An electron around a charged core in a spherical shell with Neumann walls: local-energy bounds

In effective atomic units, H = −½∇² − 1/r acts in the 3D continuum region 2 < r < 6, with ∂ψ/∂r = 0 at r = 2 and ∂ψ/∂r = 0 at r = 6. Bound E, the lowest level with ℓ = 0, from both sides. Levels are counted within that sector.

Bounds, including intermediate ones, are rounded outwards (lower ones down, upper ones up); even an exact value may get a small safety margin. Gaps and shortfalls come from the printed numbers.

Since −1/r ≥ −0.5, and the lowest level without it is at least −0.000001, E ≥ −0.5001.

Put r = 2 + 4x and write the radial function as f(x)/r. On 0 < x < 1,
  Hf = [−(1 + 2x)f″ − 16f]/(32 + 64x).
The boundary conditions are f′(0) = 2f(0) and f′(1) = (2/3)f(1). If f > 0 inside, E lies between the extremes of the local energy e = Hf/f (Barta).

Degree 1 allows:
  f = 1 + 2x,
  f′ = 2,
  f″ = 0,
  e = (−1 − 2x)/(2 + 8x + 8x²).
Expand both polynomials in x^j(1 − x)^(2 − j):
j | numerator | denominator | ratio
0 | −1 | 2 | −0.500
1 | −4 | 12 | −0.333
2 | −3 | 18 | −0.167
The denominators are positive, so f has no other zero and e is a weighted mean of the ratios. Rows 0 and 2, rounded outwards, prove −0.500 ≤ E ≤ −0.166.

Degree 4 does better:
  f = 2 + 4x − 8x² + 6x³ − x⁴,
  f′ = 4 − 16x + 18x² − 4x³,
  f″ = −16 + 36x − 12x²,
  e = (−4 − 17x + 17x² − 18x³ + 4x⁴)/(16 + 64x − 80x³ + 88x⁴ − 16x⁵).
Expand both polynomials in x^j(1 − x)^(5 − j):
j | numerator | denominator | ratio
0 | −4 | 16 | −0.2500
1 | −37 | 144 | −0.2569
2 | −91 | 416 | −0.2188
3 | −109 | 464 | −0.2349
4 | −69 | 264 | −0.2614
5 | −18 | 72 | −0.2500
Rows 4 and 2, rounded outwards, prove −0.2614 ≤ E ≤ −0.2187. Subdivision sharpens that to −0.2522 ≤ E ≤ −0.2366, with e least near x = 0.90.

The next level in the sector is Δ ≈ 0.324 higher. Polynomials fitted to flatten e about a numerical solution's energy, checked exactly, give:
degree | lower | upper | gap/Δ | seconds
3 | −0.281 | −0.226 | 0.17 | 0.005
5 | −0.2482 | −0.2408 | 0.023 | 0.008
7 | −0.24506 | −0.24433 | 0.0023 | 0.01
9 | −0.244721 | −0.244683 | 1.2e-4 | 0.01
12 | −0.24470247 | −0.24470199 | 1.5e-6 | 0.02
15 | −0.2447022354 | −0.2447022277 | 2.4e-8 | 0.03

At E ≈ −0.2447 the eigenfunction's series begins 1 + 2x − 4.08x² + 2.61x³ + 2.78x⁴, and f/2 begins 1 + 2x − 4x² + 3x³ − 0.5x⁴. The printed f of degree 4 has ⟨r⟩ ≈ 4.147, against 4.169 for the eigenfunction (both uncertified). Its bounds are 0.048 Δ apart, while its mean energy is only 1.4e-4 Δ above E (from unrounded values). The comparison bound falls short of the best upper bound by 0.79 Δ (potential's minimum).

Local-energy bounds on the same level with ∂ψ/∂r = −σψ at r = 6:
σ | lower | upper
0 | −0.24471 | −0.24470
0.2 | −0.21901 | −0.21900
2 | −0.16862 | −0.16861
∞ (ψ = 0) | −0.15117 | −0.15116